Zero-range trimers of two identical ⁴¹K bosons and one ¹⁶⁸Er atom

Two identical ⁴¹K bosons and one ¹⁶⁸Er atom are at rest in the continuum, with orbital angular momentum L = 0. Units are such that ħ²/2m = 1 and 41/168. The ⁴¹K–¹⁶⁸Er and ⁴¹K–⁴¹K pairs have zero-range s-wave forces, which act only while the third particle's wave number q is below Λ = 1. The scattering length is a₁ = −30, −100, −3000, ∞, 1000, 300 or 20 for the first, with a₂ = 200. Enclose the trimers' energies E = −B.

Bounds and ranges are rounded outwards (lower ends down, upper ends up), with λ and each entry of Schur's maximum rounded up. Percentage excesses come from the printed bounds.

Counting levels. Below the dimer threshold, the number of levels under −B equals the number of eigenvalues above 1 of the Skorniakov–Ter-Martirosian kernel K(q, q′) on 0 < q < Λ (Birman–Schwinger). With k = ħ²/2m, a pair ij and its spectator l have kinetic energy κp² + νq², where κ = kᵢ + kⱼ and ν = kₗ + kᵢkⱼ/κ, and d(q) is the pair's inverse scattering amplitude. Passing a particle k from a pair κ to a pair κ′ contributes w/(π sin φ) times the Legendre function Q₀(z) = artanh(1/z), where sin φ = k/√(κκ′) and w counts the exchanges:
⁴¹K–¹⁶⁸Er has κ = 209/168 and ν ≈ 1.196, so d₁(q) = √(0.9615q² + 0.8038B) − 1/a₁;
⁴¹K–⁴¹K has κ = 2 and ν = 125/168, so d₂(q) = √(0.3720q² + (1/2)B) − 1/a₂;
w = 1 and sin φ ≈ 0.1962 give K₁₁ ≈ 1.623 Q₀[((209/168)q² + (209/168)q′² + B)/((41/84)qq′)]/√(d₁(q) d₁(q′));
w = √2 and sin φ ≈ 0.6340 give K₁₂ ≈ 0.7101 Q₀[(2q² + (209/168)q′² + B)/(2qq′)]/√(d₁(q) d₂(q′)).
K is symmetric, and its other blocks vanish. These decimals are rounded, and everything is calculated from the unrounded κ, ν and sin φ.

Scale invariance. At B = 1/a = 0 and without the cut-off, each block multiplies q^(is − 1/2) by 2w sinh(φs)/[s sin 2φ cosh(πs/2)], with q measured in units of √κ. At s = 0 these form the matrix [1.0265, 1.9807; 1.9807, 0], whose top eigenvalue is at most λ = 2.56. It falls to 1 at s₀ ∈ [1.06019, 1.06020], so when every a is infinite there is an Efimov tower, with energy ratios tending to exp(2π/s₀) ≈ 374.8. Since Q₀ is positive and falls as B grows, Schur's test rules out levels below −B if d(q) ≥ λq√(ν/κ) for all q < Λ. Take a₁ = 20, where the threshold is at B ≈ 0.003110. The worst q is Λ, so B ≤ max of κ(λΛ√(ν/κ) + 1/a)² − νΛ², that is of 6.96 and 4.17.

Sharper tests. A trace of K² or K⁴ below 1 also excludes levels. For two-sided bounds, K is interpolated at n Gauss points on each of about 5 panels (more at shallower depths). Analyticity bounds the error in the Hilbert–Schmidt norm by a δ ∝ 3⁻ⁿ, and no eigenvalue moves by more. For the lowest level:
test | B ≥ | B ≤ | its excess over the best lower bound | time
Schur's test | – | 6.96 | 9414% | <0.01 s
tr K² < 1 | – | 0.117 | 60% | 0.05 s
tr K⁴ < 1 | – | 0.0799 | 9.2% | 0.05 s
n = 7, δ ≈ 0.088 | 0.050 | 0.11 | 50% | 0.06 s
n = 10, δ ≈ 0.0032 | 0.0721 | 0.0742 | 1.4% | 0.07 s
n = 14, δ ≈ 4.0×10⁻⁵ | 0.073139 | 0.073165 | 0.018% | 0.08 s
n = 19, δ ≈ 1.7×10⁻⁷ | 0.07315187 | 0.07315210 | 0.00031% | 0.1 s
At that level K's largest eigenvalues in size are about 1.000, −0.584, 0.173, −0.108 and 0.031; all but the 1 are slack in the traces. The leading eigenvector is 63% ⁴¹K–¹⁶⁸Er and 37% ⁴¹K–⁴¹K. As the depth below threshold shrinks, the three highest eigenvalues rise (uncertified; the trace runs over all, unrounded):
depth | first | second | third | tr K²
7 | 0.0320 | 9.3×10⁻⁵ | 3.9×10⁻⁷ | 0.001391
0.7 | 0.3329 | 0.0157 | 0.00093 | 0.1492
0.07 | 1.000 | 0.1733 | 0.0313 | 1.385
0.007 | 1.622 | 0.5019 | 0.1438 | 3.850
0.0007 | 2.101 | 0.8150 | 0.2733 | 6.626
7×10⁻⁶ | 2.519 | 1.031 | 0.3574 | 9.273
7×10⁻⁸ | 2.580 | 1.056 | 0.3664 | 9.661

The spectrum, with n = 19 (14 for the last column) and up to five levels. Depths are measured from the threshold.
a₁ | threshold B | depths of the levels | any other is shallower than
−30 | 5.000×10⁻⁵ | [0.04641, 0.04642] | 5×10⁻⁹
−100 | 5.000×10⁻⁵ | [0.05316, 0.05317]; [5.499×10⁻⁵, 5.500×10⁻⁵] | 5×10⁻⁹
−3000 | 5.000×10⁻⁵ | [0.05611, 0.05612]; [0.0001698, 0.0001699] | 5×10⁻⁹
∞ | 5.000×10⁻⁵ | [0.05622, 0.05623]; [0.0001753, 0.0001754] | 5×10⁻⁹
1000 | 5.000×10⁻⁵ | [0.05653, 0.05654]; [0.0001925, 0.0001926] | 5×10⁻⁹
300 | 5.000×10⁻⁵ | [0.05726, 0.05727]; [0.0002368, 0.0002369] | 5×10⁻⁹
20 | 0.003110 | [0.07004, 0.07005]; [3.228×10⁻⁵, 3.229×10⁻⁵] | 3×10⁻⁷